An electron in a disc with a magnetic field and a flux line: Temple and Lehmann bounds

In effective atomic units, H = ½(−i∇ + A)² acts in the 2D continuum region r < 3, with ψ = 0 at r = 3. The vector potential A_φ = 0.125r + 0.25/r describes a uniform field B = 0.25 and a line of 0.25 flux quanta at the centre. States go as e^(imφ). The wave function is regular at r = 0. Enclose E, the lowest level with m = 0. Levels are counted within that sector.

Bounds, including intermediate ones, are rounded outwards (lower ones down, upper ones up). Gaps and percentages come from the printed numbers.

If E < ρ ≤ E₂, the second level, then (H − E)(H − ρ) ≥ 0. That gives Temple's E ≥ ⟨H⟩ − variance/(ρ − ⟨H⟩) whenever ⟨H⟩ < ρ. Here ½(m/r + A_φ)² = 0.03125/r² + 0.03125 + 0.0078125r², so the kinetic energy has angular momentum 1/4. Since 0.03125 + 0.0078125r² ≥ 0.03125, and the second level without it is at least 1.937, E₂ ≥ 1.968. Rounding down, take ρ = 1.9.

Put r = 3x and write the radial function as r^(1/4) f(x). On 0 < x < 1,
  Hf = [−64x f″ − 96f′ + (36x + 81x³)f]/(1152x).
The measure is x^(3/2) dx, and f needs f(1) = 0. The first three basis functions are
  f₁ = 1 − x²,  Hf₁ = 89/288 + (5/128)x² − (9/128)x⁴
  f₂ = x² − x⁴,  Hf₂ = −5/18 + (33/32)x² + (5/128)x⁴ − (9/128)x⁶
  f₃ = x⁴ − x⁶,  Hf₃ = −x² + (211/96)x⁴ + (5/128)x⁶ − (9/128)x⁸
i, j | ⟨fᵢ, fⱼ⟩ | ⟨fᵢ, Hfⱼ⟩ | ⟨Hfᵢ, Hfⱼ⟩
1, 1 | 64/585 | 9857/179010 | 5924591/160392960
1, 2 | 64/1989 | 5255/250614 | 3038159/89107200
2, 2 | 64/4641 | 1249/68850 | ≈0.0641319151
1, 3 | 64/4641 | 1093/99450 | 21838109/664485120
2, 3 | 64/8925 | 259891/20188350 | ≈0.0723819656
3, 3 | 64/15225 | 186649/17082450 | ≈0.0930391194

Alone, f₁ has ⟨H⟩ = 9857/19584 ≈ 0.5033 and variance 0.08431. Subtracting 0.08431/1.397 ≈ 0.0604 gives E ≥ 0.4429.
The 2×2 secular equation ε² − 2.94646ε + 1.18154 ≈ 0 has roots 0.47882 and 2.4677 (rounded up), so E ≤ 0.47882. Lehmann's vector, which maximizes the Temple bound, is near
  f = 5f₁ − 2f₂ = 5 − 7x² + 2x⁴,
  Hf = 605/288 − (239/128)x² − (55/128)x⁴ + (9/64)x⁶,
with ⟨H⟩ ≈ 0.479718 and variance 0.001890. Subtracting 0.001890/1.420 ≈ 0.001331 gives E ≥ 0.47838.
The 3×3 secular equation ε³ − 9.656013ε² + 18.81536ε − 6.902160 ≈ 0 has roots 0.47854, 2.0134 and 7.1642 (rounded up), so E ≤ 0.47854. Lehmann's vector is near
  f = 53f₁ − 30f₂ + 6f₃ = 53 − 83x² + 36x⁴ − 6x⁶,
  Hf = 7117/288 − (4463/128)x² + (1061/128)x⁴ + (75/32)x⁶ − (27/64)x⁸,
with ⟨H⟩ ≈ 0.4785529 and variance 3.839e-5. Subtracting 3.839e-5/1.421 ≈ 0.0000270 gives E ≥ 0.4785259.

More polynomials close the gap, which is given relative to Δ = E₂ − E ≈ 1.51:
functions | Ritz upper | Temple with Ritz's vector | Lehmann lower | gap/Δ | seconds
1 | 0.504 | 0.442 | 0.442 | 0.041 | 0.001
2 | 0.47882 | 0.47653 | 0.47838 | 2.9e-4 | 0.002
3 | 0.4785305 | 0.4785068 | 0.4785261 | 2.9e-6 | 0.003
4 | 0.478529269 | 0.478529173 | 0.478529241 | 1.9e-8 | 0.005

The lower bound that each floor gives, with three functions (the last is min Hψ/ψ for a polynomial with one node):
floor | ρ | Lehmann
potential's minimum | 1.968 | 0.47852813
local energy | 1.99 | 0.47852909
At ρ = 1.9, raising the lower bound from 0.4785261 to 0.478529241 closes 71% of the 3-function gap.

The sector's lowest level of H + gr² is concave in g, with slope ⟨r²⟩. Local-energy bounds put it above 0.4807732 at g = 0.001, above 0.4762818 at g = −0.001 and below 0.4785293 at g = 0. The two chords give 2.2439 ≤ ⟨r²⟩ ≤ 2.2475.